Density-matrix bounds for H₂PNH⁺ as the orbital space grows

The model geometry is planar Cs, with these bond lengths in Å: P–N 1.52; N–H1 1.02; P–H2 1.41; P–H3 1.40. Angles: H2–P–N 129°, H3–P–N 116°, H1–N–P 128°. Dihedral: H2–P–N–H1 0°. H(M) is the Coulomb Hamiltonian of 10 electrons in the 5 highest filled orbitals of restricted Hartree–Fock/def2-SVP and the first M − 5 of their MP2 natural virtual orbitals, with 7 inner orbitals (6 a′, 1 a″) kept full. This finite model is defined by its integrals in double precision, and its lower bounds say nothing about the continuum.

Orbitals (Cs labels; main atomic weights; outer means beyond the valence shells):
1 (a′): σ(P–N, N–H, P–H); P 3s 35%, N 2p 15%, H3 1s 11%
2 (a′): σ(P–N, N–H, P–H); N 2p 41%, P 3p 27%, H2 1s 14%
3 (a′): σ(P–H3); P 3p 45%, H3 1s 28%
4 (a′): on N; N 2p 72%, H2 1s 11%
5 (a″): π(P–N); N 2p 54%, P 3p 45%
6 (a″): π*(P–N); P 3p 53%, N 2p 45%
7 (a′): σ*(P–N, P–H2); P 3p 23%, N 2p 18%, H2 1s 18%, non-valence 22%
8 (a′): σ*(P–N, N–H, P–H); P 3p 23%, N 2p 20%, H3 1s 14%, non-valence 19%
9 (a′): σ*(P–H); H3 1s 25%, P 3p 24%, H2 1s 17%
10 (a′): σ*(P–N, N–H1); H1 1s 30%, N 2s 19%, P 3p 14%, non-valence 27%
11 (a′): outer

E(M) is its lowest singlet eigenvalue, in millihartree (mEh) from the Hartree–Fock determinant Φ, at −396.4332 hartree. How tight are the lower bounds at M = 6, 7, 8, 9, 10 and 11, and does a bound for one space hold in the next?

Energy bounds are rounded outwards (lower ones down, upper ones up), and the tabulated MP2, CCSD and CCSD(T) energies towards E. The gaps and percentages that follow come from the printed numbers, and are rounded up where marked ≤.

⟨H⟩ is linear in the one- and two-electron density matrices (the moments), so its minimum under conditions that every state obeys is a lower bound, here certified in interval arithmetic. The minimizing moments are called the optimum. With annihilators a, occupations n = a†a and their total N, ⟨B†B⟩ ≥ 0 for any linear combination B of monomials aa (D), a†a† (Q) or a†a (G). For aaa (T1) or a†aa (T2), the three-electron terms cancel in ⟨B†B + BB†⟩ ≥ 0. The moments are spin-invariant, and obey the sum rules ⟨X(N − 10)⟩ = ⟨XS_z⟩ = 0 for X = 1 or a†a.

The MP2 occupations of orbitals 6 to 11 are 0.059, 0.031, 0.021, 0.013, 0.011, 0.0068. Full CI gives the trial states Ψ, which are numerically exact.
M | determinants | totally symmetric singlet functions | distinct moments | E ≤
6 | C(6,5)² = 36 | 13 | 204 | −34.1277
7 | C(7,5)² = 441 | 106 | 365 | −62.9497
8 | C(8,5)² = 3,136 | 616 | 616 | −87.799
9 | C(9,5)² = 15,876 | 2,744 | 990 | −103.37
10 | C(10,5)² = 63,504 | 9,996 | 1,526 | −116.73
11 | C(11,5)² = 213,444 | 31,248 | 2,269 | −129.82

Lower bounds, each with its gap over the correlation energy −E(M) and its seconds (– was not run):
M | DQ | DQG | DQG+T1 | DQG+T1+T2
6 | −34.1278 (≤ 0.00030%, 0.02) | −34.1278 (≤ 0.00030%, 0.04) | −34.1278 (≤ 0.00030%, 0.08) | −34.1278 (≤ 0.00030%, 0.3)
7 | −199.2 (216%, 0.05) | −65.73 (4.4%, 0.1) | −64.865 (3.0%, 0.2) | −63.0857 (0.22%, 1.5)
8 | −466 (431%, 0.1) | −94.82 (8.0%, 0.2) | −92.12 (4.9%, 0.6) | −88.117 (0.36%, 4.3)
9 | −630 (509%, 0.4) | −121.99 (18%, 0.6) | −110.83 (7.2%, 1.5) | –
10 | −1536 (1216%, 1.3) | −148.0 (27%, 1.8) | −128.26 (9.9%, 3.8) | –
11 | −1801 (1287%, 3.4) | −163.2 (26%, 5.2) | −143.77 (11%, 14) | –
At M = 6 there are only two holes, for which Q is exact.

At M = 7 (moments are uncertified), the DQG optimum violates T2, for example on orbitals 4 [on N], 5 [π(P–N)], 6 [π*(P–N)] and 7 [σ*(P–N, P–H2)]. Take B₁ = a†₆↓a₅↑a₄↑, B₂ = a†₅↓a₆↑a₄↑, B₃ = a†₆↓a₆↑a₄↑ and B₄ = a†₆↓a₇↑a₆↑ (braces are anticommutators).
rounded mean of | Ψ | DQG
{B₁†, B₁} = n₄↑n₅↑(1−n₆↓) + (1−n₄↑)(1−n₅↑)n₆↓ = n₆↓ + n₄↑n₅↑ − n₄↑n₆↓ − n₅↑n₆↓ | 0.9445 | 0.9418
{B₂†, B₂} = n₄↑(1−n₅↓)n₆↑ + (1−n₄↑)n₅↓(1−n₆↑) | 0.0387 | 0.0412
{B₃†, B₃} = n₄↑n₆↑(1−n₆↓) + (1−n₄↑)(1−n₆↑)n₆↓ | 0.0089 | 0.0087
{B₄†, B₄} = n₆↑(1−n₆↓)n₇↑ + (1−n₆↑)n₆↓(1−n₇↑) | 0.0051 | 0.0049
{B₁†, B₂} = −[n₄↑ + (1−n₄↑)]a†₅↑a†₅↓a₆↓a₆↑ = −a†₅↑a†₅↓a₆↓a₆↑ | 0.1799 | 0.1867
{B₁†, B₃} = [n₄↑(1−n₆↓) − (1−n₄↑)n₆↓]a†₅↑a₆↑ = (n₄↑ − n₆↓)a†₅↑a₆↑ | −0.0158 | −0.0153
{B₁†, B₄} = [(1−n₆↓) + n₆↓]a†₄↑a†₅↑a₇↑a₆↑ = a†₄↑a†₅↑a₇↑a₆↑ | −0.0440 | −0.0478
{B₂†, B₃} = −[n₄↑n₆↑ − (1−n₄↑)(1−n₆↑)]a†₆↓a₅↓ = (1 − n₄↑ − n₆↑)a†₆↓a₅↓ | −0.0043 | −0.0058
{B₂†, B₄} = −[n₆↑ + (1−n₆↑)]a†₄↑a†₆↓a₇↑a₅↓ = −a†₄↑a†₆↓a₇↑a₅↓ | −0.0110 | −0.0129
{B₃†, B₄} = −[n₆↑(1−n₆↓) − (1−n₆↑)n₆↓]a†₄↑a₇↑ = −(n₆↑ − n₆↓)a†₄↑a₇↑ | −0.0003 | −0.0001
For B = B₁ − 7B₂ − 3B₃ − 8B₄, the last column gives ⟨B†B + BB†⟩ = 0.9418 + 49×0.0412 + 9×0.0087 + 64×0.0049 − 14×0.1867 + 6×0.0153 + 16×0.0478 − 42×0.0058 − 112×0.0129 − 48×0.0001 = −0.0979, against 0.1005 in Ψ. Alone, this 4×4 block gives E ≥ −65.68, closing 1.8% of the gap.

At M = 8, the DQG optimum violates T1, for example on orbitals 2 [σ(P–N, N–H, P–H)], 4 [on N], 7 [σ*(P–N, P–H2)] and 8 [σ*(P–N, N–H, P–H)]. Take B₁ = a₇↑a₄↑a₂↑ and B₂ = a₈↑a₄↑a₂↑.
rounded mean of | Ψ | DQG
{B₁†, B₁} = n₂↑n₄↑n₇↑ + (1−n₂↑)(1−n₄↑)(1−n₇↑) = 1 − n₂↑ − n₄↑ − n₇↑ + n₂↑n₄↑ + n₂↑n₇↑ + n₄↑n₇↑ | 0.00355 | 0.00215
{B₂†, B₂} = n₂↑n₄↑n₈↑ + (1−n₂↑)(1−n₄↑)(1−n₈↑) | 0.00168 | 0.00092
{B₁†, B₂} = [n₂↑n₄↑ − (1−n₂↑)(1−n₄↑)]a†₇↑a₈↑ = −(1 − n₂↑ − n₄↑)a†₇↑a₈↑ | −0.00138 | −0.00173
In the last column the cross term's size exceeds the Cauchy–Schwarz limit √(0.00215×0.00092) = 0.00141. For B = B₁ + B₂, ⟨B†B + BB†⟩ = 0.00215 + 0.00092 − 2×0.00173 = −0.00039, against 0.00247 in Ψ. Alone, this 2×2 block gains next to nothing.

At M = 8, the DQG optimum violates T2, for example on orbitals 4 [on N], 5 [π(P–N)], 7 [σ*(P–N, P–H2)] and 8 [σ*(P–N, N–H, P–H)]. Take B₁ = a†₇↓a₈↑a₄↑, B₂ = a†₅↓a₅↑a₄↑ and B₃ = a†₇↓a₇↑a₄↑.
rounded mean of | Ψ | DQG
{B₁†, B₁} = n₄↑(1−n₇↓)n₈↑ + (1−n₄↑)n₇↓(1−n₈↑) = n₇↓ − n₄↑n₇↓ + n₄↑n₈↑ − n₇↓n₈↑ | 0.00890 | 0.00809
{B₂†, B₂} = n₄↑n₅↑(1−n₅↓) + (1−n₄↑)(1−n₅↑)n₅↓ | 0.00797 | 0.00749
{B₃†, B₃} = n₄↑n₇↑(1−n₇↓) + (1−n₄↑)(1−n₇↑)n₇↓ | 0.00306 | 0.00198
{B₁†, B₂} = [n₄↑ + (1−n₄↑)]a†₅↓a†₈↑a₇↓a₅↑ = a†₅↓a†₈↑a₇↓a₅↑ | 0.00007 | 0.00038
{B₁†, B₃} = [n₄↑(1−n₇↓) − (1−n₄↑)n₇↓]a†₈↑a₇↑ = (n₄↑ − n₇↓)a†₈↑a₇↑ | −0.00341 | −0.00402
{B₂†, B₃} = [n₄↑ + (1−n₄↑)]a†₅↑a†₇↓a₇↑a₅↓ = a†₅↑a†₇↓a₇↑a₅↓ | 0.00132 | 0.00193
For B = 2B₁ − B₂ + 4B₃, the last column gives ⟨B†B + BB†⟩ = 4×0.00809 + 0.00749 + 16×0.00198 − 4×0.00038 − 16×0.00402 − 8×0.00193 = −0.00975, against 0.02713 in Ψ. Alone, this 3×3 block gives E ≥ −94.80, closing 0.3% of the gap.

At M = 9, the DQG optimum violates T1, for example on orbitals 3 [σ(P–H3)], 4 [on N], 7 [σ*(P–N, P–H2)] and 8 [σ*(P–N, N–H, P–H)]. Take B₁ = a₈↑a₄↑a₃↑ and B₂ = a₇↑a₄↑a₃↑.
rounded mean of | Ψ | DQG
{B₁†, B₁} = n₃↑n₄↑n₈↑ + (1−n₃↑)(1−n₄↑)(1−n₈↑) = 1 − n₃↑ − n₄↑ − n₈↑ + n₃↑n₄↑ + n₃↑n₈↑ + n₄↑n₈↑ | 0.0053 | 0.0056
{B₂†, B₂} = n₃↑n₄↑n₇↑ + (1−n₃↑)(1−n₄↑)(1−n₇↑) | 0.0031 | 0.0023
{B₁†, B₂} = [n₃↑n₄↑ − (1−n₃↑)(1−n₄↑)]a†₈↑a₇↑ = −(1 − n₃↑ − n₄↑)a†₈↑a₇↑ | −0.0027 | −0.0051
In the last column the cross term's size exceeds the Cauchy–Schwarz limit √(0.0056×0.0023) = 0.0036. For B = B₁ + B₂, ⟨B†B + BB†⟩ = 0.0056 + 0.0023 − 2×0.0051 = −0.0023, against 0.0030 in Ψ. Alone, this 2×2 block gives E ≥ −121.95, closing 0.2% of the gap.

The best bounds enclose the fall in E at each step. The last two columns name the first trial state that lies below the smaller space's lower bound.
step | at least | at most | undercuts DQG | undercuts DQ
6 → 7 | −34.1278 − (−62.9497) = 28.8219 | −34.1277 − (−63.0857) = 28.958 | M = 7 | M = 7
7 → 8 | −63.0857 − (−87.799) = 24.7133 | −62.9497 − (−88.117) = 25.1673 | M = 8 | none here
8 → 9 | −88.117 − (−103.37) = 15.253 | −87.799 − (−110.83) = 23.031 | M = 9 | none here
9 → 10 | −110.83 − (−116.73) = 5.9 | −103.37 − (−128.26) = 24.89 | M = 11 | none here
10 → 11 | −128.26 − (−129.82) = 1.56 | −116.73 − (−143.77) = 27.04 | none here | none here
So a bound does not carry over: the best one for M = 6, 7, 8, 9 or 10 is provably false in the next space.

Floating-point approximations, and the side of E(M) on which the bounds put them:
M | MP2 | CCSD | CCSD(T)
6 | −19.1 above | −34.1278 undecided | −34.1278 undecided
7 | −49.1 above | −62.30 above | −62.66 above
8 | −79.8 above | −86.58 above | −87.21 above
9 | −91.2 above | −101.90 above | −102.68 above
10 | −102.2 above | −114.75 above | −115.94 above
11 | −111.7 above | −127.7 above | −128.96 above
With all 35 virtual orbitals, MP2 gives −229.9.